Local energies of the spin-½ Ising bond-alternating chain with a field along x

Each cell n ∈ ℤ has spins aₙ and bₙ of length ½ (ħ = 1), and

H = Σₙ [aᶻₙbᶻₙ + 0.5 bᶻₙaᶻₙ₊₁ − 0.25 (aˣₙ + bˣₙ)].

Bound the ground-state energy per cell, e, by Barta's inequality with Jastrow functions.

Bounds are rounded outwards (lower ones down, upper ones and ⟨H⟩ up), but a fraction's decimal after ≈ is rounded to the nearest. Gaps come from the printed bounds.

No off-diagonal element in the z basis is positive. The ground state is then nonnegative, so for any ψ > 0, e is an average of the local energy Hψ/ψ per cell over configurations, and at least its minimum. A pattern lists the sites in the order a₁, b₁, a₂, … and repeats.

For ψ = 1 the local energy is 0.125 on ↑↑, −0.625 on ↑↓, −0.25 on ↑↑↑↓, −0.125 on ↑↑↓↓, −0.375 on ↑↓↓↑ and −11/24 on ↑↓↑↓↓↑, and a search of all patterns finds nothing lower than −0.625.

For ψ = Πₙ u^(2 (aᶻₙbᶻₙ + bᶻₙaᶻₙ₊₁)), lowering aᶻₙ multiplies ψ by u^(−2bᶻₙ₋₁ − 2bᶻₙ); lowering bᶻₙ, by u^(−2aᶻₙ − 2aᶻₙ₊₁) (with the values before the move).

pattern | local energy | at u = 4/7
↑↑ | 0.375 − 0.25u⁻² | −0.3906
↑↓ | −0.375 − 0.25u² | −0.4566
↑↑↑↓ | −0.125 − 0.0625(u⁻² + u²) | −0.3368
↑↑↓↓ | −0.125 | −0.1250
↑↓↑↓↓↑ | −0.375 − (1/12)u² | −0.4022

Each piece of the local energy depends on at most three consecutive spins, so a configuration is a path through overlapping words, and the lowest is a cycle. The table shows a few, including the lowest from a search of them all, the pattern ↑↓, so e ≥ −179/392 ≈ −0.4566.

For ψ = Πₙ u^(2 aᶻₙbᶻₙ) v^(2 (aᶻₙaᶻₙ₊₁ + bᶻₙbᶻₙ₊₁)) w^(2 bᶻₙaᶻₙ₊₁), lowering aᶻₙ multiplies ψ by u^(−2bᶻₙ) v^(−2aᶻₙ₋₁ − 2aᶻₙ₊₁) w^(−2bᶻₙ₋₁); lowering bᶻₙ, by u^(−2aᶻₙ) v^(−2bᶻₙ₋₁ − 2bᶻₙ₊₁) w^(−2aᶻₙ₊₁).

pattern | local energy | at u = 1/2, v = 7/6, w = 3/5
↑↑ | 0.375 − 0.25u⁻¹v⁻²w⁻¹ | −0.2372
↑↓ | −0.375 − 0.25uv⁻²w | −0.4301
↑↑↑↓ | −0.0625(u⁻¹v⁻²w + u⁻¹v²w⁻¹ + uv⁻²w⁻¹ + uv²w) | −0.4025
↑↑↓↓ | 0.125 − 0.25u⁻¹v²w | −0.2833
↑↓↓↑ | −0.125 − 0.25uv²w⁻¹ | −0.4086
↑↑↑↓↑↓ | −0.125 − (1/24)(u⁻¹v⁻²w + u⁻¹v²w⁻¹ + uv⁻²w⁻¹ + uv⁻²w) − (1/12)uw | −0.4105
↑↑↑↓↓↓ | 0.125 − (1/12)(u⁻¹w + u⁻¹v²w⁻¹ + uw⁻¹) | −0.4225
↑↑↑↓↓↓↓↑ | 0.125 − 0.125(u⁻¹w⁻¹ + uw⁻¹) | −0.3958

With words of five spins, the search finds no cycle below the pattern ↑↓, so e ≥ −843/1960 ≈ −0.4301.

A matrix-product state of bond dimension 16 gives e ≤ −0.41853. Each row below optimizes one factor for every product of z components of its type and of even degree. Distances count places in the order above. The factors printed above were simplified, so a row of the same type can do better. A gap is the distance to −0.41853 as a fraction of |e| ≈ 0.41853.

products | factors | e ≥ | gap | some lowest patterns | ⟨H⟩ in ψ | time
pairs, distance ≤ 1 | 2 | −0.451 | 7.8% | ↑↑, ↑↓, ↓↑ | −0.379 | 0.01 s
pairs, distance ≤ 2 | 4 | −0.429 | 2.5% | ↑↓, ↓↑, ↑↓↓↑ | −0.397 | 0.03 s
pairs, distance ≤ 3 | 6 | −0.4252 | 1.6% | ↑↓, ↓↑, ↑↑↑↓ | −0.404 | 0.03 s
pairs, distance ≤ 4 | 8 | −0.4237 | 1.2% | ↑↓, ↓↑, ↑↓↓↑↓↑ | −0.406 | 0.03 s
pairs, distance ≤ 5 | 10 | −0.4231 | 1.1% | ↑↓, ↓↑, ↑↑↓↑↑↓ | −0.406 | 0.1 s
pairs, distance ≤ 6 | 12 | −0.4228 | 1.0% | ↑↓, ↓↑, ↑↑↓↑↓↓ | not computed | 0.2 s
degree ≤ 4, distance ≤ 3 | 8 | −0.4234 | 1.2% | ↑↑, ↑↓, ↓↑ | −0.406 | 0.04 s
degree ≤ 4, distance ≤ 4 | 16 | −0.4207 | 0.52% | ↑↓, ↓↑, ↑↓↓↑ | −0.4101 | 0.09 s

So local energies and that state give −0.4207 ≤ e ≤ −0.41853. The lower bound comes from the optimized factors of the row “degree ≤ 4, distance ≤ 4”, by a separate certificate that is not printed. For comparison, locally translation-invariant density matrices on seven spins give e ≥ −0.41910 (0.3 s), a gap of 0.00057, which is 3.8 times narrower than the 0.00217 of local energies. Altogether, with those density matrices, −0.41910 ≤ e ≤ −0.41853.